Entropy of a five-state model with exclusions on the square lattice

Each site of the infinite square lattice is in one of the states a, b, c, d, e. Nearest neighbours must form one of the pairs aa, ab, bc, bd, ce, in either order. All allowed configurations have weight 1. Bound κ = lim Z^(1/N), where Z sums these weights on a rectangle of N sites with free boundaries. The entropy per site is ln κ.

Bounds are rounded outwards (lower ones down, upper ones up). Gaps and percentages come from the printed numbers.

Let λₙ and μₙ be the growth factors of Z per row on an open strip and on a cylinder, with rows of n sites. Building Z column by column instead uses a matrix S that is symmetric, because the weights are mirror symmetric. Rayleigh's principle for S, with half of a strip as trial vector, gives κ^(n−m) ≥ λₙ/λₘ for odd m < n, and tr Sⁿ gives κⁿ ≤ μₙ for even n (Calkin–Wilf).

Each growth factor is the top eigenvalue of a transfer matrix T. Rows equivalent under spatial symmetry form one class. Entry (i, j) sums the weights of all rows of class j that can follow one of class i. Rows that are forbidden, or that nothing can follow, are left out.

Strip of 1, on a, b, c, d, e: T = [1 1 0 0 0; 1 0 1 1 0; 0 1 0 0 1; 0 1 0 0 0; 0 0 1 0 0] has the characteristic factor x⁴ − 4x² − x + 1, so λ₁ ≈ 2.0615.
Strip of 2, on aa, ab, bc, bd, ce: T = [1 2 0 0 0; 1 1 1 1 0; 0 1 1 1 1; 0 1 1 1 0; 0 0 1 0 1] has the characteristic factor x⁴ − 4x³ + 6x + 2, so λ₂ ≈ 3.4458. Closing it changes nothing, so μ₂ = λ₂.
Strip of 3, on aaa, aab, aba, abc, abd, bab, bcb, bce, bdb, cbc, cbd, cec, dbd, ece: T = [1 2 1 0 0 1 0 0 0 0 0 0 0 0; 1 1 1 1 1 0 0 0 0 0 0 0 0 0; 1 2 0 0 0 1 1 0 1 0 0 0 0 0; 0 1 0 0 0 1 1 1 1 0 0 0 0 0; 0 1 0 0 0 1 1 0 1 0 0 0 0 0; 1 0 1 2 2 0 0 0 0 1 2 0 1 0; 0 0 1 2 2 0 0 0 0 1 2 1 1 0; 0 0 0 1 0 0 0 0 0 1 1 1 0 0; 0 0 1 2 2 0 0 0 0 1 2 0 1 0; 0 0 0 0 0 1 1 2 1 0 0 0 0 1; 0 0 0 0 0 1 1 1 1 0 0 0 0 0; 0 0 0 0 0 0 1 2 0 0 0 0 0 1; 0 0 0 0 0 1 1 0 1 0 0 0 0 0; 0 0 0 0 0 0 0 0 0 1 0 1 0 0] maps (11, 10, 14, 12, 11, 19, 18, 7, 17, 12, 10, 6, 9, 3) to (64, 58, 85, 71, 64, 112, 107, 40, 101, 71, 61, 35, 54, 18), so 40/7 ≤ λ₃ ≤ 61/10. Numerically, λ₃ ≈ 5.9186.
Cylinder of 3, on aaa, aab: T = [1 3; 1 2], so μ₃ = (3 + √13)/2 ≈ 3.3028.
Cylinder of 4, on aaaa, aaab, abab, abcb, abdb, bcbc, bcbd, bcec, bdbd, cece: T = [1 4 2 0 0 0 0 0 0 0; 1 3 1 1 1 0 0 0 0 0; 1 2 1 2 2 1 2 0 1 0; 0 1 1 2 2 1 2 1 1 0; 0 1 1 2 2 1 2 0 1 0; 0 0 1 2 2 1 2 2 1 1; 0 0 1 2 2 1 2 1 1 0; 0 0 0 1 0 1 1 2 0 1; 0 0 1 2 2 1 2 0 1 0; 0 0 0 0 0 1 0 2 0 1] maps (9, 10, 20, 19, 18, 19, 18, 8, 17, 4) to (89, 96, 195, 184, 176, 186, 174, 76, 166, 39), so 76/8 ≤ μ₄ ≤ 89/9. Numerically, μ₄ ≈ 9.7154.

Each eigenvalue lies between a Rayleigh quotient and the largest ratio (Tv)ᵢ/vᵢ of a positive vector (Collatz–Wielandt), and what follows uses those enclosures unrounded, or the exact values. The table takes the best m, and gives the least gap so far in ln κ over the entropy, Δ ≈ 0.565 per site. The time at n = 5 includes finding μ₅.
n | m | κ ≥ | κ ≤ | gap/Δ | time
2 | 1 | 1.6714 | 1.8563 | 19% | <0.01 s
3 | 1 | 1.6944 | – | 16% | <0.01 s
4 | 3 | 1.7380 | 1.7655 | 2.8% | 0.02 s
5 | 3 | 1.7434 | – | 2.2% | 0.04 s
6 | 5 | 1.7542 | 1.7597 | 0.55% | 0.4 s
7 | 5 | 1.7554 | – | 0.43% | 0.6 s
8 | 7 | 1.75794 | 1.75912 | 0.12% | 14 s

Parity matters here: μ₃^(1/3) = 1.489 is below κ. The trial vector may also weight the states a, b, c, d, e along each side of the strip: (1, 30, 1, 1, 12) lifts √(λ₃/λ₁) from 1.6944 to 1.7501, and (1, 50, 1, 1, 9) lifts √(λ₅/λ₃) from 1.74345 to 1.75816.

Altogether 1.75816 ≤ κ ≤ 1.75912, so 0.56426 ≤ ln κ ≤ 0.56482. Averaging each interaction independently, like Pauling, gives κ ≈ 5 × (9/25)² = 0.64800, whose logarithm lies 177% of Δ below the lower bound.